How many s, p and d electrons does Xe⁴³⁺ have?

Xe⁴³⁺ (sodium-like xenon) has 11 electrons and a fixed nucleus, with H = Σᵢ(−½∇ᵢ² − 54/rᵢ) + W (continuum, nonrelativistic, atomic units), where W sums 1/rᵢⱼ over 55 pairs. Let n count the electrons with orbital angular momentum l. Bound ⟨n⟩ in an exact ground state, of energy E.

Bounds are rounded outwards (lower ones down, upper ones up). The gap and percentages come from the printed numbers.

The Hartree–Fock determinant [Ne] 3s ²S gives E ≤ −5491.9. So for any number t, a lower bound L on H + tn gives, in the ground state, t⟨n⟩ ≥ L − E ≥ L + 5491.9. Smearing the 11 electrons to Gaussians of width s lowers their repulsion, and their difference from a screening charge (charges q shaped like exp(−r²/a²)) has a positive Coulomb energy. Dropping that square gives Onsager's inequality W ≥ Σᵢu(rᵢ) − D, with u(r) = maxₛ[Σq erf(r/√(a² + s²))/r − 1/(√(2π)s)] and D = ΣΣqq′/√(π(a² + a′²)). That leaves independent electrons, whose lowest levels we add up. At t = 0, (q, a) = (1.8, 0.028), (6.1, 0.083), (3.1, 0.18) gives D ≤ 529.97 (the unrounded sum of self-energies near 46.2, 179, 21.3 and cross terms near 141, 34.6, 108). At a few radii, with one term for each Gaussian and the smeared electron's self-energy last, adding the terms as rounded:

r | best s | u(r) | screened charge 54 − ru
0.02 | 0.021 | 52 + 79 + 19 − 19 = 131 | 51.4
0.05 | 0.030 | 32.9 + 70.4 + 18.7 − 13.3 = 108.7 | 48.6
0.1 | 0.048 | 17.8 + 52.4 + 17.1 − 8.3 = 79.0 | 46.1
0.2 | 0.095 | 9.0 + 29.7 + 12.9 − 4.2 = 47.4 | 44.5
0.5 | 0.26 | 3.58 + 12.08 + 6.04 − 1.53 = 20.17 | 43.9

Lower bounds on the filled levels of −½∇² − 54/r + u are 1s² −1332.85, 2s² −288.05, 2p⁶ −279.80, 3s −119.38, so E ≥ −5039.98 − 529.97 ≥ −5570.0. That gap, 78.1 or 1.4% of the upper bound's size, gets divided by t, so t can't be small, while a large t distorts the atom.

The term tn shifts every level of one l by t, so t > 0 bounds the count from below and t < 0 from above. Each time the screening is refitted and the levels are refilled. An l that the determinant leaves empty is only lowered. The table has the best t of a round series, and, if that gives information, a smaller and a larger one.

l | t | L | count
s | 70 | −5287.0 | ≥ 2.92
s | 150 | −4967.0 | ≥ 3.49
s | 300 | −4619.7 | ≥ 2.90
s | −70 | −5920.0 | ≤ 6.12
s | −150 | −6320.0 | ≤ 5.53
s | −300 | −7454.6 | ≤ 6.55
p | 70 | −5150.0 | ≥ 4.88
p | 150 | −4670.0 | ≥ 5.47
p | 300 | −4523.0 | ≥ 3.22
p | −70 | −6057.0 | ≤ 8.08
p | −150 | −6617.0 | ≤ 7.51
p | −300 | −7919.7 | ≤ 8.10
d | −70 | −5632.6 | ≤ 2.01
d | −150 | −5712.6 | ≤ 1.48
d | −300 | −6835.6 | ≤ 4.48

With the s levels raised by 150, (q, a) = (1.8, 0.028), (6.1, 0.083), (3.1, 0.18) gives D ≤ 529.97 and, per electron, the lower bounds 1s² −1182.85, 2p⁶ −279.80, 2s² −138.05, 3p −116.42, so H + tn ≥ −4437.02 − 529.97 ≥ −4967.0. Compared with t = 0, the filling has 1 more in 3p, with 1 fewer in 3s. Hence the s count is ≥ (−4967.0 + 5491.9)/150 ≥ 3.49.

With the s levels lowered by 150, (q, a) = (1.8, 0.028), (6.1, 0.083), (3.1, 0.18) gives D ≤ 529.97 and, per electron, the lower bounds 1s² −1482.85, 2s² −438.05, 2p⁶ −279.80, 3s −269.38, so H + tn ≥ −5789.98 − 529.97 ≥ −6320.0. The filling is that of t = 0. Hence the s count is ≤ (−6320.0 + 5491.9)/(−150) ≤ 5.53.

With the p levels lowered by 150, (q, a) = (1.8, 0.028), (6.1, 0.083), (3.1, 0.18) gives D ≤ 529.97 and, per electron, the lower bounds 1s² −1332.85, 2p⁶ −429.80, 2s² −288.05, 3p −266.42, so H + tn ≥ −6087.02 − 529.97 ≥ −6617.0. Compared with t = 0, the filling has 1 more in 3p, with 1 fewer in 3s. Hence the p count is ≤ (−6617.0 + 5491.9)/(−150) ≤ 7.51.

Taking the best rows, and that each count lies between 0 and 11:

l | determinant | certified
s | 2 + 2 + 1 | 3.49 to 5.53
p | 6 | 5.47 to 7.51
d | 0 | 0.00 to 1.48

The lower bounds account for 8.96 of the 11 electrons, or 81%. The table shows a positive mean count for s and p, and leaves that open for d.